Hydrogen in a hard sphere with a field gradient and a magnetic field

In atomic units and without spin, H = ½(p + A)² − 1/r − 0.01(2z² − x² − y²), with A = 0.05(−y, x, 0), in the continuum ball r < 6, with ψ = 0 at its wall. Enclose E, the lowest level with L_z = −1 and odd parity in z. Levels are counted within that sector.

Bounds are rounded outwards (lower ones and floors down, upper ones up). Gaps come from the printed numbers.

Split off U = −0.01(2z² − x² − y²) + 0.00125(x² + y²), which is at least −0.72 in the ball. The rest, including 0.05L_z, separates, and local energies bound its first levels:
level | orbital | at least | with U = −0.72
1 | 3d | 0.1303 | −0.5897
2 | 5g | 0.6375 | −0.0825
3 | 4d | 0.7520 | 0.0320
4 | 7i | 1.2592 | 0.5392

Try f = r²(6 − r)Y(2, −1), where Y(ℓ, m) are normalized spherical harmonics with Condon–Shortley signs.
  (2z² − x² − y²)Y(2, −1) = r²[(2/7)Y(2, −1) + (2√6/7)Y(4, −1)], and ⟨r²⟩ = 1008/55.
  (x² + y²)Y(2, −1) = r²[(4/7)Y(2, −1) − (2√6/21)Y(4, −1)], and ⟨r²⟩ = 1008/55.
With ⟨½p²⟩ = 1/2 and ⟨1/r⟩ = 1/4, E ≤ 0.5 − 0.25 − 0.05 − 72/1375 + 18/1375 ≤ 0.1608, and the variance is 0.1339. Temple's bound E ≥ ⟨H⟩ − variance/(ρ − ⟨H⟩) needs a floor ρ under level 2 but above ⟨H⟩, and −0.0825 is too low.

To raise it, replace U by sU − 0.72(1 − s), so that every level rises with s. A floor ρ for one level then stays valid at larger s. There, each negative root of (H − ρ)v = μ(H − ρ)²v in a basis gives a floor ρ + 1/μ for one of the levels below (Lehmann). With 56 polynomials, and each s chosen beforehand from their Ritz values:
s | floor used | new floors, from level 1 | seconds, given the matrices
0.7 | 0.5392 for level 4 | −0.1211, 0.3512, 0.5284 | 0.003
0.95 | 0.5284 for level 3 | 0.0388, 0.5002 | 0.002
With ρ = 0.5002 as the floor for level 2, the single function f gives about 0.16073 − 0.1339/0.3395, so E ≥ −0.24. Four orthogonal functions, each normalized, do better:
function | row of H | row of H² | coefficient
r²(6 − r)Y(2, −1) | 0.16073, 0.22704, −0.14223, 0 | 0.159738, 0.550160, −0.151659, −0.115590 | 100
r²(6 − r)(r − 21/5)Y(2, −1) | 0.22704, 0.94826, −0.08823, −0.10906 | 0.550160, 2.285869, −0.257060, −0.470145 | −23
r⁴(6 − r)Y(4, −1) | −0.14223, −0.08823, 0.73144, 0.49909 | −0.151659, −0.257060, 1.266790, 3.076756 | 18
r⁴(6 − r)(r − 33/7)Y(4, −1) | 0, −0.10906, 0.49909, 2.11388 | −0.115590, −0.470145, 3.076756, 11.062449 | −5
That mixture has ⟨H⟩ ≈ 800.48554/10878 ≈ 0.07359, ⟨H²⟩ ≈ 83.383736/10878 ≈ 0.007665 and variance 0.00225, so 0.0683 ≤ E ≤ 0.0736.

Lehmann's lower bound is Temple's for the best mixture. Here it and Ritz's upper bound use polynomials in r, x, y and z that vanish at the wall, and Δ ≈ 0.460 is the distance to level 2.
degree | functions | Lehmann from 0.5002 | Ritz | gap/Δ | seconds, given the matrices
3 | 1 | −0.24 | 0.17 | 0.89 | 0.002
4 | 2 | 0.061 | 0.100 | 0.085 | 0.003
5 | 4 | 0.067 | 0.079 | 0.026 | 0.003
6 | 6 | 0.0694 | 0.0715 | 0.0046 | 0.003
7 | 9 | 0.06972 | 0.07063 | 0.0020 | 0.003
9 | 16 | 0.070213 | 0.070261 | 1.0e-4 | 0.003
11 | 25 | 0.07025348 | 0.07025404 | 1.2e-6 | 0.003
13 | 36 | 0.0702539822 | 0.0702539851 | 6.3e-9 | 0.004
The first floor, −0.0825, is below E itself.

The best function has ⟨2z² − x² − y²⟩ ≈ 10.1 (f has 5.24) and ⟨x² + y²⟩ ≈ 6.81 (f has 10.5), and its largest weights are 0.94060 on Y(2, −1), 0.05827 on Y(4, −1), 0.00112 on Y(6, −1) and 9.7e-6 on Y(8, −1) (uncertified).

Scaling the applied fields:
factor | steps in s | level 2's floor before | after | lower | upper
0.1 | 1 | 0.6105 | 0.6739 | 0.171092 | 0.171093
0.3 | 1 | 0.4565 | 0.6446 | 0.151638 | 0.151639
0.7 | 1 | 0.1485 | 0.5802 | 0.108047 | 0.108048
1 | 2 | −0.0825 | 0.5002 | 0.070253 | 0.070254
1.3 | 3 | −0.3135 | 0.4794 | 0.027148 | 0.027149